Conserved strings in an Ising model with transverse fields on some sites on a graph of five sites and eight bonds

Each site has a spin ½ with Pauli matrices X, Y, Z, and a string is a product of these. Find the lowest eigenvalue E₀, and the next, of
  (a) H = 2Z₁Z₂ + 2Z₁Z₃ + 3Z₂Z₃ + 3Z₂Z₄ + 3Z₂Z₅ + 3Z₃Z₄ + 2Z₃Z₅ + 3Z₄Z₅ − 3X₁ − 2X₅
  (b) H = −Z₁Z₂ − Z₁Z₃ − Z₂Z₃ − Z₂Z₄ − Z₂Z₅ − Z₃Z₄ − Z₃Z₅ − Z₄Z₅ − 3X₁ − 2X₄
  (c) H = 4Z₁Z₂ + 4Z₁Z₃ + 4Z₂Z₃ + 2Z₂Z₄ + 2Z₂Z₅ + 2Z₃Z₄ + 2Z₃Z₅ + 2Z₄Z₅ − 3X₅

Lower bounds are rounded down. Percentages come from the rounded numbers as printed.

(a) A sum Σ aP of mutually anticommuting strings squares to Σ a², so it is at least −√(Σ a²). Splitting the terms into such groups,
  −3X₁ + 2Z₁Z₂ ≥ −√(9 + 4) = −√13
  −2X₅ + 3Z₂Z₅ ≥ −√(4 + 9) = −√13
  2Z₁Z₃ + 3Z₂Z₃ + 3Z₂Z₄ + 3Z₃Z₄ + 2Z₃Z₅ + 3Z₄Z₅ ≥ −16 (term by term)
and E₀ ≥ −16 − 2√13 ≥ −23.2112.

The independent strings q₁ = Z₂Z₃ and q₂ = Z₂Z₄ commute with each other and with every term, so each can be set to ±1. Since Z₁Z₃ = q₁·Z₁Z₂, Z₃Z₅ = q₁·Z₂Z₅, Z₄Z₅ = q₂·Z₂Z₅, Z₂Z₃ = q₁, Z₂Z₄ = q₂, Z₃Z₄ = q₁q₂,
  H = 3q₁ + 3q₂ + 3q₁q₂ + (2 + 2q₁)Z₁Z₂ − 3X₁ + (3 + 2q₁ + 3q₂)Z₂Z₅ − 2X₅.
Here Z₁Z₂ and X₁ anticommute, and Z₂Z₅ and X₅ anticommute, while the two groups commute. In a sector both groups and their product are traceless, so each gives a square root with either sign.

Each row is a sector. Its lowest level is the constant, if any, minus the length of each vector of coefficients.
q₁ q₂ | constant | coefficients of Z₁Z₂, X₁ | coefficients of Z₂Z₅, X₅ | lowest level
+ + | 9 | (4, −3) | (8, −2) | 4 − 2√17 ≈ −4.246
+ − | −3 | (4, −3) | (2, −2) | −8 − 2√2 ≈ −10.828
− + | −3 | (0, −3) | (4, −2) | −6 − 2√5 ≈ −10.472
− − | −3 | (0, −3) | (−2, −2) | −6 − 2√2 ≈ −8.828

Each choice of the q's and of the roots' signs holds two states. So E₀ = −8 − 2√2 ≈ −10.8284, with two states. The next level is −6 − 2√5, and the gap is 2 + 2√2 − 2√5 ≈ 0.3563. The first bound was 114% too low.

(b) Grouping the terms,
  −3X₁ − Z₁Z₂ ≥ −√(9 + 1) = −√10
  −2X₄ − Z₂Z₄ ≥ −√(4 + 1) = −√5
  −Z₁Z₃ − Z₂Z₃ − Z₃Z₄ − Z₂Z₅ − Z₃Z₅ − Z₄Z₅ ≥ −6 (term by term)
and E₀ ≥ −6 − √5 − √10 ≥ −11.3984.

The independent strings q₁ = Z₂Z₃ and q₂ = Z₂Z₅ commute with each other and with every term, so each can be set to ±1. Since Z₁Z₃ = q₁·Z₁Z₂, Z₃Z₄ = q₁·Z₂Z₄, Z₄Z₅ = q₂·Z₂Z₄, Z₂Z₃ = q₁, Z₂Z₅ = q₂, Z₃Z₅ = q₁q₂,
  H = −q₁ − q₂ − q₁q₂ + (−1 − q₁)Z₁Z₂ − 3X₁ + (−1 − q₁ − q₂)Z₂Z₄ − 2X₄.
Here Z₁Z₂ and X₁ anticommute, and Z₂Z₄ and X₄ anticommute, while the two groups commute. In a sector both groups and their product are traceless, so each gives a square root with either sign.

q₁ q₂ | constant | coefficients of Z₁Z₂, X₁ | coefficients of Z₂Z₄, X₄ | lowest level
+ + | −3 | (−2, −3) | (−3, −2) | −3 − 2√13 ≈ −10.211
+ − | 1 | (−2, −3) | (−1, −2) | 1 − √5 − √13 ≈ −4.842
− + | 1 | (0, −3) | (−1, −2) | −2 − √5 ≈ −4.236
− − | 1 | (0, −3) | (1, −2) | −2 − √5 ≈ −4.236

Each choice of the q's and of the roots' signs holds two states. So E₀ = −3 − 2√13 ≈ −10.2111, with two states. The next level is 1 − √5 − √13, and the gap is 4 − √5 + √13 ≈ 5.3695. The first bound was 12% too low.

(c) Grouping the terms,
  −3X₅ + 2Z₂Z₅ ≥ −√(9 + 4) = −√13
  4Z₁Z₂ + 4Z₁Z₃ + 4Z₂Z₃ + 2Z₂Z₄ + 2Z₃Z₄ + 2Z₃Z₅ + 2Z₄Z₅ ≥ −20 (term by term)
and E₀ ≥ −20 − √13 ≥ −23.6056.

The independent strings q₁ = Z₁Z₂, q₂ = Z₁Z₃ and q₃ = Z₂Z₄ commute with each other and with every term, so each can be set to ±1. Since Z₃Z₅ = q₁q₂·Z₂Z₅, Z₄Z₅ = q₃·Z₂Z₅, Z₁Z₂ = q₁, Z₁Z₃ = q₂, Z₂Z₃ = q₁q₂, Z₂Z₄ = q₃, Z₃Z₄ = q₁q₂q₃,
  H = 4q₁ + 4q₂ + 4q₁q₂ + 2q₃ + 2q₁q₂q₃ + (2 + 2q₁q₂ + 2q₃)Z₂Z₅ − 3X₅.
Here Z₂Z₅ and X₅ anticommute. In a sector their sum is traceless, and gives a square root with either sign.

q₁ q₂ q₃ | constant | coefficients of Z₂Z₅, X₅ | lowest level
+ + + | 16 | (6, −3) | 16 − 3√5 ≈ 9.292
+ + − | 8 | (2, −3) | 8 − √13 ≈ 4.394
+ − + | −4 | (2, −3) | −4 − √13 ≈ −7.606
+ − − | −4 | (−2, −3) | −4 − √13 ≈ −7.606
− + + | −4 | (2, −3) | −4 − √13 ≈ −7.606
− + − | −4 | (−2, −3) | −4 − √13 ≈ −7.606
− − + | 0 | (6, −3) | −3√5 ≈ −6.708
− − − | −8 | (2, −3) | −8 − √13 ≈ −11.606

Each choice of the q's and of the roots' signs holds two states. So E₀ = −8 − √13 ≈ −11.6056, with two states. The next level is −4 − √13, and the gap is 4. The first bound was 103% too low.